Bounds along a uniform stretch of He₄⁶⁺ (60° rhombus)

Two electrons move in the continuum around fixed nuclei: He(1), He(2), He(3) and He(4) go round a rhombus of side R, whose angle at He(1) is 60°. In atomic units Ĥ = h₁ + h₂ + 1/r₁₂ + 22.3094…/R, with h = −∇²/2 − 2/r_He(1) − 2/r_He(2) − 2/r_He(3) − 2/r_He(4), and the last term of Ĥ is the Coulomb energy among the centres. The point group is D2h, with He(1) at (0.87, 0, 0)R, He(2) at (0, 0.50, 0)R, He(3) at (−0.87, 0, 0)R and He(4) at (0, −0.50, 0)R. Enclose the lowest singlet and triplet at R = 0.8, 1.25 and 2, and the two-electron levels between those sizes.

Bounds are rounded outwards (lower ones down, upper ones up), with a²L rounded down and the tangents' coefficients up. Gaps come from the printed numbers.

Certified lower bounds on the lowest few levels of h are:

R | 1ag | 1b₂u | 1b₃u | 2ag | 1b₁u
0.8 | −10.312 | −6.611 | −7.286 | −4.821 | −5.302
1.25 | −7.550 | −5.759 | −5.984 | −4.832 | −4.298
2 | −5.371 | −4.762 | −4.647 | −4.345 | −3.286

The electrons' repulsion is positive, so filling those levels gives a lower bound, called bare. Bazley's bound restores part of the repulsion, by the Cauchy–Schwarz inequality 1/r₁₂ ≥ (Q r₁₂ Q)⁻¹ on a set Q of orbital pairs. Correlated Gaussians give the upper bound. If that lies below Bazley's bound ρ on the next level of the same symmetry (or a later one, if several are treated together), their residual, weighted by the inverse kinetic energy, gives a third lower bound (Temple and Lehmann). The lowest singlet has no node and so is totally symmetric, while for other spins the lower bounds are taken over every symmetry and Gaussians are tried in the likeliest. The leading configurations' weights are uncertified. These first tables omit the Coulomb energy among the centres, and give in brackets the gap to the upper bound as a share of the trial function's mean electron repulsion W.

R | lowest singlet found | W | bare | Bazley | ρ | best enclosure
0.8 | ¹Ag (1ag)² 99% | 1.439 | −20.624 | −19.183 (5.6%) | −14.157 | [−19.1024820, −19.1024320] (0.0035%)
1.25 | ¹Ag (1ag)² 98% | 1.017 | −15.100 | −14.055 (5.3%) | −11.626 | [−14.001701, −14.001576] (0.012%)
2 | ¹Ag (1ag)² 93%, (1b₂u)² 3% | 0.653 | −10.742 | −10.025 (3.6%) | −9.199 | [−10.0016252, −10.0015623] (0.0096%)

R | lowest triplet found | W | bare | Bazley | ρ | best enclosure
0.8 | ³B₃u 1ag 1b₃u over 99% | 0.947 | −17.598 | −16.643 (1.7%) | −12.906 | [−16.6268494, −16.6267763] (0.0077%)
1.25 | ³B₃u 1ag 1b₃u 99% | 0.689 | −13.534 | −12.839 (2.4%) | −10.244 | [−12.8227979, −12.8227074] (0.013%)
2 | ³B₂u 1ag 1b₂u over 99% | 0.531 | −10.133 | −9.601 (2.2%) | −8.631 | [−9.5890928, −9.5890730] (0.0037%)

The other symmetries are above −12.524070 at R = 1.25 and above −9.5331467 at 2, so ³B₃u and ³B₂u cross between those sizes.

R | triplet − singlet with Bazley's bounds | with the best
0.8 | [2.4594320, 2.5562237] | [2.4755826, 2.4757057]
1.25 | [1.162576, 1.2322926] | [1.1787781, 1.1789936]
2 | [0.4005623, 0.4359270] | [0.4124695, 0.4125522]

Scaling lengths by R turns R²Ĥ into a kinetic energy plus R times a fixed potential, so for the total energy R²E is concave. At each size a, adding the centres' unrounded energy gives totals L ≤ E ≤ U. Chords of a²L bound R²E from below, and the trial function, of kinetic energy T, gives the tangent a²T + a(U − T)R from above. U is raised by 0.0001, which covers the rounding of T for R ≥ a/2.

a | singlet [L, U] | T | a²L | tangent | halfway to the next size
0.8 | [8.7842, 8.7845] | 6.2941 | 5.6218 | 4.0283 + 1.9924R | E(1.025) ∈ [5.53, 5.76]
1.25 | [3.8458, 3.8461] | 3.9827 | 6.0090 | 6.2230 − 0.1707R | E(1.625) ∈ [2.01, 2.26]
2 | [1.1530, 1.1533] | 3.0133 | 4.6120 | 12.0532 − 3.7200R | —

a | triplet [L, U] | T | a²L | tangent | halfway to the next size
0.8 | [11.2599, 11.2601] | 7.6294 | 7.2063 | 4.8829 + 2.9046R | E(1.025) ∈ [7.16, 7.45]
1.25 | [5.0247, 5.0250] | 4.9176 | 7.8510 | 7.6838 + 0.1343R | E(1.625) ∈ [2.67, 3.00]
2 | [1.5656, 1.5658] | 4.1504 | 6.2624 | 16.6016 − 5.1692R | —